Concavity in a coupling for Rydberg atoms with blockade on a square pyramid

The bonds ⟨ij⟩ are 1–2, 1–4, 1–5, 2–3, 2–5, 3–4, 3–5, 4–5. Each atom is 0 or 1 (excited, at energy δ), and bonded atoms are never both excited. Each allowed flip has amplitude −g. Bound the lowest eigenvalue E(δ) over the whole range given, and at its midpoint the ground-state mean O of dH/dδ, which is the number of excited sites.
  (a) g = 1; −7 ≤ δ ≤ −5
  (b) g = 2; −1 ≤ δ ≤ 3
  (c) g = 3; −4 ≤ δ ≤ 2
  (d) g = 1; 0 ≤ δ ≤ 2

Bounds are rounded outwards (lower ones down, upper ones up). Percentages come from the rounded numbers as printed.

(a) No off-diagonal element is positive, so by Perron–Frobenius some ground state is nonnegative and has every symmetry. Up to the site permutations (1 2 3 4) and (1 3), the amplitudes (with their weights) are ψ₁ on 00000 (1), ψ₂ on 10000 (4), ψ₃ on 00001 (1), ψ₄ on 10100 (2). The weight w counts the configurations that share an amplitude. H is symmetric for the squared norm Σ wψ², and ⟨H⟩ = Σ wψ(Hψ)/Σ wψ². On the amplitudes, H acts as
  (Hψ)₁ = −4ψ₂ − ψ₃
  (Hψ)₂ = −ψ₁ + δψ₂ − ψ₄
  (Hψ)₃ = −ψ₁ + δψ₃
  (Hψ)₄ = −2ψ₂ + 2δψ₄

For any positive ψ, the lowest level is a weighted average of the entry-by-entry ratios Hψ/ψ, as the overlap of ψ with that nonnegative ground state shows. So the least ratio is a lower bound (Barta). Barta's bound at the two ends:
  at δ = −7, ψ = (3, 8, 1, 55) gives Hψ = (−33, −114, −10, −786) and E ≥ −786/55 ≥ −14.30
  at δ = −5, ψ = (4, 10, 1, 50) gives Hψ = (−41, −104, −9, −520) and E ≥ −52/5 = −10.4
A minimum of linear functions is concave, so in between E lies above the chord through these bounds: E ≥ −0.65 + 1.95δ.

The trial state (1, 2, 0, 12) gives
  E ≤ [−8 − 104 − 96 + (16 + 576)δ]/(1 + 16 + 288) = (−208 + 592δ)/305,
so −12.350 ≤ E(−6) ≤ −12.32. The midpoint's ground state is a trial state at both ends, so E(midpoint ± s) ≤ E(midpoint) ± sO. Thus (−10.4 + 12.32) ≤ O ≤ (−12.32 + 14.3), or 1.920 ≤ O ≤ 1.980. Numerically (uncertified) E(−6) ≈ −12.333 and O ≈ 1.945, so the range is 3.1% of |O|.

(b) Now
  (Hψ)₁ = −8ψ₂ − 2ψ₃
  (Hψ)₂ = −2ψ₁ + δψ₂ − 2ψ₄
  (Hψ)₃ = −2ψ₁ + δψ₃
  (Hψ)₄ = −4ψ₂ + 2δψ₄

Barta's bound at the two ends:
  at δ = −1, ψ = (58, 38, 23, 38) gives Hψ = (−350, −230, −139, −228) and E ≥ −115/19 ≥ −6.06
  at δ = 3, ψ = (59, 21, 19, 9) gives Hψ = (−206, −73, −61, −30) and E ≥ −206/59 ≥ −3.50
The chord gives E ≥ −5.42 + 0.64δ.

The trial state (11, 5, 4, 3) gives
  E ≤ [−528 − 560 − 88 − 120 + (100 + 16 + 36)δ]/(121 + 100 + 16 + 18) = (−1296 + 152δ)/255,
so −4.780 ≤ E(1) ≤ −4.48. The ends then give (−3.5 + 4.48)/2 ≤ O ≤ (−4.48 + 6.06)/2, or 0.490 ≤ O ≤ 0.790. Numerically E(1) ≈ −4.489 and O ≈ 0.619, so the range is 48% of |O|.

(c) Now
  (Hψ)₁ = −12ψ₂ − 3ψ₃
  (Hψ)₂ = −3ψ₁ + δψ₂ − 3ψ₄
  (Hψ)₃ = −3ψ₁ + δψ₃
  (Hψ)₄ = −6ψ₂ + 2δψ₄

Barta's bound at the two ends:
  at δ = −4, ψ = (38, 34, 15, 52) gives Hψ = (−453, −406, −174, −620) and E ≥ −203/17 ≥ −11.95
  at δ = 2, ψ = (58, 26, 21, 15) gives Hψ = (−375, −167, −132, −96) and E ≥ −375/58 ≥ −6.47
The chord gives E ≥ −8.298 + 0.913δ, with its left end kept and its slope rounded down.

The trial state (13, 8, 5, 7) gives
  E ≤ [−1443 − 1920 − 195 − 672 + (256 + 25 + 196)δ]/(169 + 256 + 25 + 98) = (−4230 + 477δ)/548,
so −9.211 ≤ E(−1) ≤ −8.58. The ends then give (−6.47 + 8.58)/3 ≤ O ≤ (−8.58 + 11.95)/3, or 0.703 ≤ O ≤ 1.124. Numerically E(−1) ≈ −8.592 and O ≈ 0.889, so the range is 47% of |O|.

(d) Now
  (Hψ)₁ = −4ψ₂ − ψ₃
  (Hψ)₂ = −ψ₁ + δψ₂ − ψ₄
  (Hψ)₃ = −ψ₁ + δψ₃
  (Hψ)₄ = −2ψ₂ + 2δψ₄

Barta's bound at the two ends:
  at δ = 0, ψ = (49, 27, 19, 21) gives Hψ = (−127, −70, −49, −54) and E ≥ −70/27 ≥ −2.60
  at δ = 2, ψ = (35, 11, 10, 4) gives Hψ = (−54, −17, −15, −6) and E ≥ −17/11 ≥ −1.55
The chord gives E ≥ −2.6 + 0.525δ.

The trial state (15, 6, 5, 3) gives
  E ≤ [−435 − 432 − 75 − 72 + (144 + 25 + 36)δ]/(225 + 144 + 25 + 18) = (−1014 + 205δ)/412,
so −2.075 ≤ E(1) ≤ −1.96. The ends then give (−1.55 + 1.96) ≤ O ≤ (−1.96 + 2.6), or 0.410 ≤ O ≤ 0.640. Numerically E(1) ≈ −1.964 and O ≈ 0.507, so the range is 45% of |O|.